BH₃⁷⁺ as a trapezoid, lowest π state: a two-sided bound from Temple's inequality, with the next level bounded by Sturmians

An electron moves around these fixed nuclei, with positions (x, y, z) in bohr:
  1: charge 5 at (−0.02, 0.02, 0)
  2: charge 1 at (−0.02, −1.18, 0)
  3: charge 1 at (1.02, 0.62, 0)
  4: charge 1 at (1.02, −1.78, 0)
E is the lowest level that is odd in z. In atomic units, without the constant repulsion between the nuclei, H = −∇²/2 + V, where V is the sum over the nuclei of −(charge)/(distance from the nucleus). The lowest such state is χ = z times a positive function, as it has no nodes beyond those that its symmetry forces. Since ∇²χ = 0, ∇²(χf) = χΔf, where Δf = ∇²f + 2∇χ·∇f/χ.
A variational calculation with many Gaussians gives E ≈ −5.040 (computed). It guides the search, but the proof does not rely on it. The task is to bound E from both sides, without a basis set. Proved bounds are rounded outwards at each step, and the window comes from the printed bounds.

Let E₁ be the next level among states that are odd in z, as the lowest one is. On these states (H − E)(H − E₁) ≥ 0, as no level lies between. For a trial state with mean ⟨H⟩ < E₁ and variance σ² = ⟨H²⟩ − ⟨H⟩², that gives
  ⟨H⟩ − σ²/(E₁ − ⟨H⟩) ≤ E ≤ ⟨H⟩ (Temple's inequality).
E₁ may be replaced by a proved lower bound that is still above ⟨H⟩, but not by a variational estimate, which is too high. So first bound E₁ from below.

Let T = (k² − ∇²)/2. By the Birman–Schwinger principle, H has as many levels below −k²/2 as −kT⁻¹V has eigenvalues above k. For one nucleus of charge Z, that operator's eigenvalues are Z/n, and its eigenfunctions are the Sturmians of shell n, which are hydrogen-like orbitals that all have the exponent k. Keep the shells n ≤ N on each nucleus, and raise its other eigenvalues to Z/(N + 1). In the inner product ⟨f|T|g⟩, that gives
  −kT⁻¹V ≤ C + F,
where the number C is the sum of Z/(N + 1) over the nuclei, and F is the sum of Z(1/n − 1/(N + 1)) times the projection on each shell that is kept. F has finite rank, so its eigenvalues are those of a small matrix of the Sturmians' overlaps. These are polynomials times exponentials, such as (1 + kR) exp(−kR) for two 1s Sturmians a distance R apart. If C plus F's second largest eigenvalue on these states is at most k, then E₁ ≥ −k²/2. Here are the smallest such k, rounded up, as shells are added:
  N | size of the matrix | C | k | F's two largest eigenvalues | −k²/2, rounded down
  2 | 4 | 2.667 | 2.87 | 0.863, 0.201 | −4.12
  3 | 16 | 2.000 | 2.6 | 1.383, 0.591 | −3.38
At k = 2.6, the condition was verified in interval arithmetic, which proves E₁ ≥ −3.38.

Terms that are alike share a coefficient, and are written as sums:
  Σ is over all the nuclei
  Σ_A is over nucleus 1
  Σ_C is over nucleus 3
  Σ_K is over the pair (1, 2), 1.2 apart
  Σ_L is over the pair (1, 3), 1.2 apart
  Σ_M is over the pair (2, 4), 1.2 apart
  Σ_N is over the pair (3, 4), 2.4 apart
Inside a sum, a is the electron's distance from the first nucleus and b from the second. So |∇a| = 1 and Δa = 4/a, and c = ∇a·∇b is the cosine of the angle between the directions to the two nuclei. Also r² = x² + y² + z².

Now take ψ = χP, with P a combination of Slater-like functions, so that Hψ = χ(VP − ΔP/2). The variance is the mean square of Hψ/ψ − ⟨H⟩, the deviation of the local energy. The tables of regions show where that is large, but do not steer the search. Each round scans a fixed list of functions, with exponents and constants sized from the variational calculation, skipping any that are nearly combinations of those in use. Of the candidates that do not raise ⟨H⟩ too far, it keeps the one that gives the least σ². The others shown are sampled afterwards, favouring a low σ² or ⟨H⟩ but leaving out near-ties with the one kept. These rounds are only computed, and the last state is then treated rigorously.

Using the computed E, draw an exponent at random near 0.9√(−2E), and round it. Start with equal orbitals on all the nuclei, P = Σ(exp(−2.9a)).
Then ⟨H⟩ ≈ −3.456 and σ² ≈ 9.7. Temple's correction is about 9.7/0.076 ≈ 130.

Round 1. The variance comes from these regions:
  region | probability | share of σ² | mean deviation there
  within 0.5 of nucleus 1 | 3% | 2% | −2.3
  within 0.5 of nucleus 2 | 4% | 19% | 6
  within 0.5 of nucleus 3 | 3% | 22% | 7
  within 0.5 of nucleus 4 | 3% | 28% | 8
  in between | 54% | 21% | −0.3
  over 1 from every nucleus | 33% | 8% | −1.3
Some of the candidates have these Laplacians:
  f = Σ_K((a − b) exp(−2.9a)), Δf = Σ_K((4/a − 11.6(a − b)/a − 4/b + 5.8(c − 1) + 8.41(a − b)) exp(−2.9a)).
  f = Σ_L(exp(−2.9a)/(2 + b)), Δf = Σ_L((−11.6/(a(2 + b)) + 8.41/(2 + b) − 4/(b(2 + b)²) + 5.8c/(2 + b)² + 2/(2 + b)³) exp(−2.9a)).
  f = exp(−2.9√(2 + r²)), Δf = (8.41r²/(2 + r²) + 2.9r²/((2 + r²)√(2 + r²)) − 14.5/√(2 + r²)) exp(−2.9√(2 + r²)).
  f = Σ_N(a exp(−2.9b)), Δf = Σ_N((4/a − 11.6a/b + 8.41a − 5.8c) exp(−2.9b)).
  f = Σ_L(exp(−2.9a)/(1 + b)), Δf = Σ_L((−11.6/(a(1 + b)) + 8.41/(1 + b) − 4/(b(1 + b)²) + 5.8c/(1 + b)² + 2/(1 + b)³) exp(−2.9a)).
With the coefficients that minimize σ² for each of the 90 candidates, the results include:
  function | its coefficient | ⟨H⟩ | σ²
  Σ_K((a − b) exp(−2.9a)) | −6.1 | −4.26 | 6.18
  Σ_L(exp(−2.9a)/(2 + b)) | 140 | −4.94 | 0.639
  exp(−2.9√(2 + r²)) | 180 | −4.61 | 1.51
  Σ_N(a exp(−2.9b)) | −0.30 | −3.87 | 8.51
  Σ_L(exp(−2.9a)/(1 + b)) | 94 | −4.90 | 0.905
Keep Σ_L(exp(−2.9a)/(2 + b)). Rounded, P = Σ(exp(−2.9a)) + 100 Σ_L(exp(−2.9a)/(2 + b)).
Then ⟨H⟩ ≈ −4.94 and σ² ≈ 0.65. Temple's correction is about 0.65/1.6 ≈ 0.41.

Round 2. The variance comes from these regions:
  region | probability | share of σ² | mean deviation there
  within 0.5 of nucleus 1 | 18% | 58% | 1.1
  within 0.5 of nucleus 2 | under 0.5% | 1% | −0.1
  within 0.5 of nucleus 3 | 1% | 3% | 1.4
  within 0.5 of nucleus 4 | under 0.5% | 3% | 7
  in between | 58% | 23% | −0.1
  over 1 from every nucleus | 23% | 12% | −0.5
Some of the candidates have these Laplacians:
  f = exp(−4√(2 + r²)), Δf = (16r²/(2 + r²) + 4r²/((2 + r²)√(2 + r²)) − 20/√(2 + r²)) exp(−4√(2 + r²)).
  f = Σ_M(a² exp(−2.9b)), Δf = Σ_M((10 − 11.6a²/b + 8.41a² − 11.6ac) exp(−2.9b)).
  f = Σ_C(exp(−2.9a)/(1 + a)), Δf = Σ_C((−11.6/(a(1 + a)) + 8.41/(1 + a) − 4/(a(1 + a)²) + 5.8/(1 + a)² + 2/(1 + a)³) exp(−2.9a)).
  f = Σ_M(exp(−1.45a − 1.45b)), Δf = Σ_M((−5.8/a − 5.8/b + 4.205(1 + c)) exp(−1.45a − 1.45b)).
With the coefficients that minimize σ² for each of the 89 candidates, the results include:
  function | its coefficient | ⟨H⟩ | σ²
  exp(−4√(2 + r²)) | 1900 | −5.013 | 0.108
  exp(−2.9√(2 + r²)) | 320 | −5.005 | 0.138
  Σ_M(a² exp(−2.9b)) | −0.36 | −4.944 | 0.628
  Σ_C(exp(−2.9a)/(1 + a)) | no gain (meaning under about 1%)
  Σ_M(exp(−1.45a − 1.45b)) | no gain
Keep exp(−4√(2 + r²)). Rounded, P = Σ(exp(−2.9a)) + 200 Σ_L(exp(−2.9a)/(2 + b)) + 2000 exp(−4√(2 + r²)).
Then ⟨H⟩ ≈ −5.012 and σ² ≈ 0.11. Temple's correction is about 0.11/1.6 ≈ 0.069.

Round 3. The variance comes from these regions:
  region | probability | share of σ² | mean deviation there
  within 0.5 of nucleus 1 | 13% | 18% | −0.04
  within 0.5 of nucleus 2 | under 0.5% | 3% | −1.2
  within 0.5 of nucleus 3 | under 0.5% | 1% | 0.4
  within 0.5 of nucleus 4 | under 0.5% | 2% | 4
  in between | 57% | 56% | 0.05
  over 1 from every nucleus | 30% | 20% | −0.07
Some of the candidates have these Laplacians:
  f = Σ_L(exp(−1.45a − 1.45b)), Δf = Σ_L((−5.8/a − 5.8/b + 4.205(1 + c)) exp(−1.45a − 1.45b)).
  f = Σ_L((a² − b²) exp(−10a)), Δf = Σ_L((−80a + 40b²/a + 100a² − 100b² + 40bc) exp(−10a)).
  f = Σ_K(exp(−0.58a − 2.32b)), Δf = Σ_K((−2.32/a − 9.28/b + 0.3364(17 + 8c)) exp(−0.58a − 2.32b)).
  f = y exp(−4√(0.5 + r²)), Δf = (16r²y/(0.5 + r²) + 4r²y/((0.5 + r²)√(0.5 + r²)) − 28y/√(0.5 + r²)) exp(−4√(0.5 + r²)).
  f = r² exp(−2.9√(2 + r²)), Δf = (10 + 8.41r⁴/(2 + r²) + 2.9r⁴/((2 + r²)√(2 + r²)) − 26.1r²/√(2 + r²)) exp(−2.9√(2 + r²)).
  f = Σ_K(exp(−2.9a)/(1 + b)), Δf = Σ_K((−11.6/(a(1 + b)) + 8.41/(1 + b) − 4/(b(1 + b)²) + 5.8c/(1 + b)² + 2/(1 + b)³) exp(−2.9a)).
  f = Σ_K(exp(−1.45a − 1.45b)), Δf = Σ_K((−5.8/a − 5.8/b + 4.205(1 + c)) exp(−1.45a − 1.45b)).
With the coefficients that minimize σ² for each of the 88 candidates, the results include:
  function | its coefficient | ⟨H⟩ | σ²
  Σ_L(exp(−1.45a − 1.45b)) | −3.5 | −5.0144 | 0.105
  Σ_L((a² − b²) exp(−10a)) | no gain
  Σ_K(exp(−0.58a − 2.32b)) | 13 | −5.0201 | 0.0932
  y exp(−4√(0.5 + r²)) | −110 | −5.0307 | 0.0543
  r² exp(−2.9√(2 + r²)) | 19 | −5.0164 | 0.0952
  Σ_K(exp(−2.9a)/(1 + b)) | 65 | −5.0264 | 0.0449
  Σ_K(exp(−1.45a − 1.45b)) | 120 | −5.0311 | 0.0553
Keep Σ_K(exp(−2.9a)/(1 + b)). Rounded, P = Σ(exp(−2.9a)) + 120 Σ_L(exp(−2.9a)/(2 + b)) + 2000 exp(−4√(2 + r²)) + 60 Σ_K(exp(−2.9a)/(1 + b)).
Then ⟨H⟩ ≈ −5.026 and σ² ≈ 0.045. Temple's correction is about 0.045/1.6 ≈ 0.028.

Round 4. The variance comes from these regions:
  region | probability | share of σ² | mean deviation there
  within 0.5 of nucleus 1 | 14% | 8% | 0.02
  within 0.5 of nucleus 2 | under 0.5% | 2% | −0.08
  within 0.5 of nucleus 3 | under 0.5% | 1% | −0.04
  within 0.5 of nucleus 4 | under 0.5% | 4% | 4
  in between | 57% | 39% | 0.04
  over 1 from every nucleus | 29% | 46% | −0.09
Some of the candidates have these Laplacians:
  f = x exp(−4√(2 + r²)), Δf = (16r²x/(2 + r²) + 4r²x/((2 + r²)√(2 + r²)) − 28x/√(2 + r²)) exp(−4√(2 + r²)).
  f = Σ_M((a − b) exp(−2.9a)), Δf = Σ_M((4/a − 11.6(a − b)/a − 4/b + 5.8(c − 1) + 8.41(a − b)) exp(−2.9a)).
  f = Σ_N(ab exp(−1.45a − 1.45b)), Δf = Σ_N((4a/b + 4b/a − 2.9a(3 + c) − 2.9b(3 + c) + 2c + 4.205ab(1 + c)) exp(−1.45a − 1.45b)).
  f = Σ_A(a exp(−2.9a)), Δf = Σ_A((4/a − 17.4 + 8.41a) exp(−2.9a)).
With the coefficients that minimize σ² for each of the 87 candidates, the results include:
  function | its coefficient | ⟨H⟩ | σ²
  r² exp(−2.9√(2 + r²)) | 23 | −5.0311 | 0.0324
  x exp(−4√(2 + r²)) | 480 | −5.0300 | 0.0366
  Σ_M(a² exp(−2.9b)) | −0.32 | −5.0266 | 0.0431
  Σ_M((a − b) exp(−2.9a)) | no gain
  Σ_N(ab exp(−1.45a − 1.45b)) | 8.9 | −5.0328 | 0.0330
  Σ_A(a exp(−2.9a)) | 22 | −5.0302 | 0.0313
Keep Σ_A(a exp(−2.9a)). Rounded, P = Σ(exp(−2.9a)) + 140 Σ_L(exp(−2.9a)/(2 + b)) + 1000 exp(−4√(2 + r²)) + 80 Σ_K(exp(−2.9a)/(1 + b)) + 22 Σ_A(a exp(−2.9a)).
Then ⟨H⟩ ≈ −5.030 and σ² ≈ 0.032. Temple's correction is about 0.032/1.7 ≈ 0.019.

Round 5. The variance comes from these regions:
  region | probability | share of σ² | mean deviation there
  within 0.5 of nucleus 1 | 13% | 8% | 0.06
  within 0.5 of nucleus 2 | under 0.5% | 2% | −0.10
  within 0.5 of nucleus 3 | under 0.5% | 1% | −0.19
  within 0.5 of nucleus 4 | under 0.5% | 4% | 2.8
  in between | 56% | 46% | −0.01
  over 1 from every nucleus | 31% | 39% | −0.01
Some of the candidates have these Laplacians:
  f = Σ_A(exp(−4a)), Δf = Σ_A((16 − 16/a) exp(−4a)).
  f = Σ_N((a + b) exp(−1.45a − 1.45b)), Δf = Σ_N((4/a − 5.8(a + b)/a + 4/b − 5.8(a + b)/b − 5.8(1 + c) + 4.205(1 + c)(a + b)) exp(−1.45a − 1.45b)).
  f = Σ_N(b² exp(−2.9a)), Δf = Σ_N((10 − 11.6b²/a + 8.41b² − 11.6bc) exp(−2.9a)).
  f = Σ_K(ab exp(−5a − 5b)), Δf = Σ_K((4a/b + 4b/a − 10a(3 + c) − 10b(3 + c) + 2c + 50ab(1 + c)) exp(−5a − 5b)).
With the coefficients that minimize σ² for each of the 86 candidates, the results include:
  function | its coefficient | ⟨H⟩ | σ²
  Σ_A(exp(−4a)) | no gain
  x exp(−4√(2 + r²)) | 650 | −5.0350 | 0.0205
  Σ_N((a + b) exp(−1.45a − 1.45b)) | 10 | −5.0336 | 0.0259
  Σ_N(b² exp(−2.9a)) | no gain
  Σ_K(ab exp(−5a − 5b)) | −630 | −5.0304 | 0.0303
  Σ_N(ab exp(−1.45a − 1.45b)) | 6.1 | −5.0330 | 0.0275
Keep x exp(−4√(2 + r²)). Rounded, P = Σ(exp(−2.9a)) + 140 Σ_L(exp(−2.9a)/(2 + b)) + 1000 exp(−4√(2 + r²)) + 90 Σ_K(exp(−2.9a)/(1 + b)) + 25 Σ_A(a exp(−2.9a)) + 700x exp(−4√(2 + r²)).
Then ⟨H⟩ ≈ −5.035 and σ² ≈ 0.021. Temple's correction is about 0.021/1.7 ≈ 0.012.
One more round still finds a gain, but only five rounds were planned, so stop here.

For the last state kept, integration with interval arithmetic on boxes, with separate bounds at the nuclei and far away, gives −5.0360 ≤ ⟨H⟩ ≤ −5.0338 and σ² ≤ 0.0213. Temple's correction is at most 0.0213/1.65 ≤ 0.0130, which proves −5.0490 ≤ E ≤ −5.0338, a window of 0.015.